The Hartree–Fock weight in CdH₂, from energy moments

CdH₂ is linear, in the order H–Cd–H along z. It has Cd–H = 1.68 Å. Ĥ is the Coulomb Hamiltonian of 4 electrons (18 more are frozen) in 21 orbitals: 3σg² 2σu² of Hartree–Fock (RHF) in def2-TZVP (whose core potential replaces a further 28 electrons, not counted in the labels), and the span of their 19 most occupied MP2 natural virtuals. Its rounded integrals define a finite-basis problem, not the continuum one. Energies are in mEh, with totals counted from E(RHF) = −167.988 Eh. The lowest Fock levels are 3σg −438, 2σu −386, 2πu 193, 4σg 203, 5σg 312 and 3σu 342. Percentages are uncertified weights of vectors in excitations i → a of the RHF determinant (only the largest are listed).

ψ is the lowest of 2419 ¹Ag states (in D₂h), with energy E₀. Bound w = |⟨Φ|ψ⟩|², for the RHF determinant Φ, from its Lanczos coefficients a_k (diagonal) and b_k, which encode its energy moments, and a sharp floor under the second level. Bounds are rounded outwards. Widths are taken from the printed bounds; other table entries, intermediate steps and diagnostics use unrounded values.

As exceptions, (V/D)², the share of the variance and the share of the slack come from the printed numbers.

The second ¹Ag level (75% 3σg → 4σg), rounded down, is β = 315. A verified Cholesky factorization of Ĥ − β plus a rank-one term proves that only ψ lies below it (this step needs the whole matrix, and is not timed below). So w is Φ's whole weight below 315. These are the heaviest excitations in ψ, each with the norm V and mean energy D of its part of ĤΦ, and the first-order weight (V/D)² (all uncertified):
excitation | coupling V | energy D | (V/D)² | weight in ψ
2σu² → 4σg² | 59 | 736 | 0.0064 | 0.0070
3σg² → 2πu² | 67 | 844 | 0.0063 | 0.0058
3σg 2σu → 4σg 4σu | 69 | 1223 | 0.0032 | 0.0052
3σg 2σu → 2πu 2πg | 77 | 1331 | 0.0033 | 0.0035
3σg 2σu → 5σg 3σu | 53 | 1270 | 0.0017 | 0.0025

Their V² make up 20% of the variance, b₁² = 324.11². With a₁ = 0, Cantelli's inequality gives w ≥ 315²/(315² + 324.11²) ≈ 0.485. Next, a₂ = 2751.06, so the Ritz values are 1375.53 ∓ √(1375.53² + 324.11²) = −37.67 and 2788.73. As E₀ is below the first, averaging (Ĥ − 2788.73)² in Φ gives w ≤ (324.11² + 2788.73²)/2826.40² ≈ 0.987 (Gauss). For the other side, the pivots of the Lanczos matrix minus β start from d₁ = −315, with d₂ = 2751.06 − 315 + 324.11²/315 = 2769.5. Closing the chain with a* = β + b₂²/d₂ = 315 + 1450.12²/2769.5 = 1074.3 makes β an eigenvalue, with the levels −99.2, 315 and 3609.6 (Gauss–Radau) and the lowest eigenvector (1, −0.3062, 0.3784). No spectrum with these moments has less weight below β (Chebyshev–Markov–Stieltjes), so w ≥ 1/(1 + 0.3062² + 0.3784²) ≈ 0.808.

Repeating this for 10 steps (25 ms to find a_k and b_k), the lowest levels also enclose E₀ (Lehmann, Ritz). The last column uses the uncertified w = 0.95747:
k | a_k | b_k | d_k | a* | E₀ ≥ | E₀ ≤ | w ≥ | w ≤ | width/(1 − w)
1 | 0 | 324 | −315 | −18 | −333.5 | 0 | 0.485 | 1 | 12
2 | 2751 | 1450 | 2770 | 1074 | −99.3 | −37.6 | 0.808 | 0.987 | 4.2
3 | 2858 | 1403 | 1784 | 1418 | −69.6 | −50.5 | 0.895 | 0.971 | 1.8
4 | 4714 | 2373 | 3295 | 2024 | −60.3 | −53.5 | 0.931 | 0.965 | 0.80
5 | 5901 | 2629 | 3877 | 2098 | −56.9 | −54.4 | 0.948 | 0.962 | 0.33
6 | 4816 | 2473 | 2718 | 2566 | −56.0 | −54.9 | 0.9533 | 0.9598 | 0.15
7 | 6376 | 2769 | 3811 | 2327 | −55.50 | −55.08 | 0.9561 | 0.9590 | 0.068
8 | 4654 | 2673 | 2327 | 3387 | −55.39 | −55.18 | 0.9568 | 0.9585 | 0.040
9 | 5948 | 2462 | 2562 | 2682 | −55.340 | −55.244 | 0.95723 | 0.95808 | 0.020
10 | 4930 | 2853 | 2248 | 3936 | −55.324 | −55.275 | 0.95736 | 0.95785 | 0.012

At k = 3, 82% of the slack is in the lower bound, whose spectrum puts 0.091 at 315. The true second level has 0.0034, and the heaviest excited levels have 0.0034 at 315 (75% 3σg → 4σg), 0.0040 at 736 (23% 2σu² → 4σg 5σg) and 0.0068 at 884 (45% 2σu² → 2πu²), uncertified. Lowering β to 130 or 19 would leave w ≥ 0.740 or 0.313. Knowing E₀ = −55.31 would give Eckart's w ≥ 315/370.31 ≈ 0.850, and Gordon's w ≤ 1/(1 + (55.31/324.11)²) ≈ 0.972, and then [0.928, 0.962] at k = 2, [0.9499, 0.9592] at k = 3 and [0.9550, 0.9585] at k = 4.

Varying Cd–H, with new orbitals each time:
Cd–H | b₁ | a₂ | b₂ | β | w ≥ (Cantelli) | w at k = 2 | w later | heaviest excitation
1.50 Å | 321 | 2771 | 1408 | 387 | 0.591 | [0.862, 0.988] | [0.9617, 0.9650] at k = 6 | 0.71% 3σg² → 2πu²
1.68 Å | 324 | 2751 | 1450 | 315 | 0.485 | [0.808, 0.987] | [0.9561, 0.9590] at k = 7 | 0.70% 2σu² → 4σg²
2.00 Å | 319 | 2548 | 1412 | 208 | 0.298 | [0.674, 0.986] | [0.9338, 0.9374] at k = 9 | 2.0% 2σu² → 4σg²
2.30 Å | 308 | 2344 | 1398 | 103 | 0.100 | [0.399, 0.984] | [0.8879, 0.8922] at k = 12 | 4.4% 2σu² → 4σg²
2.70 Å | 296 | 2123 | 1419 | −4 | none | [0.025, 0.982] | [0.7249, 0.7296] at k = 16 | 14% 2σu² → 4σg²

So w falls at each step from 1.50 Å to 2.70 Å.